Gap between bands 1 and 2 in the continuum model of graphene twisted by 1°, with a sublattice mass

Write wave vectors in the basis of two unit moiré reciprocal vectors, the second 60° anticlockwise of the first, so that G has integer entries and K = (1/3, 1/3). In one valley and in meV, layer 1 has 300 σ·p + 15 σz with p = k + G + K, and layer 2 has 300 σ·p − 15 σz with p = k + G − K. Tunnelling from 2 to 1 is T = Σ (60 + 100 σ·n) exp(iq·r), over q = (−1/3, −1/3), (2/3, −1/3), (−1/3, 2/3), where n is q's direction turned anticlockwise by 90°. Number the bands in order as …, −1, 1, …, continuing from the bare cones. Bound Δ = min E₂(k) − max E₁(k).

Bounds, including those on ‖W‖ and |k| below, are rounded outwards (lower ones down, upper ones up). Percentages and bounds on Δ come from the printed numbers.

T is 60 times one sum of three phases on its diagonal, and 100 times two others off it, and the three sums' squared sizes add up to 9. So W, which is all of H but the kinetic term, has ‖W‖ ≤ 3√(60² + 100²) + 15 ≤ 365.

H has no lowest level, so a truncated matrix A gives no bound by itself. In the window |E| < 130, and for |k| ≤ 0.578, an omitted wave keeps a margin d = 300(|G ± K| − 0.578) − 365 − 130. If every d is positive, the omitted block of H − E has an inverse between ±1/d, even while W is being switched on. So by the Schur complement, with N states kept, bands 1 and 2 lie between levels N/2 + 1 and N/2 + 2 of A − R and the same levels of A + R, where R = Σ W|p⟩⟨p|W/d over the omitted states. A bound counts only if it falls inside the window. Where a coarse search puts the edges:

states | least d | E₁ at Γ, in A | certified | E₂ at (0, 1/12), in A | certified
24 | 300(√(7/3) − 0.578) − 495 ≈ −210 | 1.16 | no bound | 51.66 | no bound
48 | 300(√(13/3) − 0.578) − 495 ≈ −44 | 0.96 | no bound | 50.45 | no bound
108 | 300(√(25/3) − 0.578) − 495 ≈ 198 | 1.049 | [1.035, 1.063] | 50.368 | [50.356, 50.381]

In A, E₁ is too low with 48 states and too high with 24 states, and E₂ is too high with 24 or 48 states. Threefold rotations leave 1/3 of the zone, a polygon with corners Γ = (0, 0), M′ = (1/2, −1/2), M = (0, 1/2), K′ = (2/3, −1/3) and K = (1/3, 1/3).

k | bare cones | E₁ | E₂
Γ | 173, 173 | [1.0, 1.1] | [52.8, 52.9]
M′ | 87, 87 | [0.6, 0.7] | [103.8, 104.1]
K | 0, 173 | [0.8, 1.2] | [104.8, 105.3]
K′ | 0, 173 | [0.8, 1.2] | [104.8, 105.3]

A is affine in k. On a triangle, the top Ritz value of A + R in the centre's states up to band 1 is convex, and so greatest at a corner. Six triangles give E₁ ≤ 27.0:

corners | top Ritz value there
Γ, M, (1/6, 1/6) | 23.4, 14.4, 4.5
Γ, (1/3, −1/6), K | 24.4, 14.3, 26.0
Γ, M′, (1/3, −1/6) | 23.4, 14.4, 4.5
(1/6, 1/6), M, K | 5.5, 7.7, 6.6
(1/3, −1/6), M′, K′ | 5.5, 7.7, 6.6
(1/3, −1/6), K′, K | 9.2, 14.6, 27.0

For E₂, add to A − R a large multiple of the projector on the centre's states up to band 1. By its rank, the least eigenvalue is still at most the level that bounds E₂. That is concave, and so least at a corner. Six triangles give E₂ ≥ 22.2:

corners | least eigenvalue there
Γ, M, (1/6, 1/6) | 23.1, 93.0, 70.6
Γ, (1/3, −1/6), K | 22.2, 56.6, 85.7
Γ, M′, (1/3, −1/6) | 23.1, 93.0, 70.6
(1/6, 1/6), M, K | 71.3, 96.1, 100.2
(1/3, −1/6), M′, K′ | 71.3, 96.1, 100.2
(1/3, −1/6), K′, K | 67.1, 90.0, 76.7

Conversely, E₁ ≥ 1.035 at Γ and E₂ ≤ 50.21 at (0, 1/16), found by the bisection below, so Δ ≤ 49.175. The slack is the distance to that, as a share of its size. Now bisect the worst cell repeatedly, each half keeping its parent's bound if that is better.

triangles | max E₁ ≤ | min E₂ ≥ | Δ ≥ | slack | time
6 + 6 | 27.0 | 22.2 | −4.8 | 110% | 0.2 s
24 + 24 | 7.7 | 49.0 | 41.3 | 16% | 1.1 s
100 + 100 | 2.5 | 50.1 | 47.6 | 3.2% | 4.5 s
400 + 100 | 1.29 | 50.13 | 48.84 | 0.68% | 12 s

So 48.84 ≤ Δ ≤ 49.175 meV. Discarding the cells whose bounds rule them out puts the minimum within 0.23 of (0, 1/16), up to symmetry.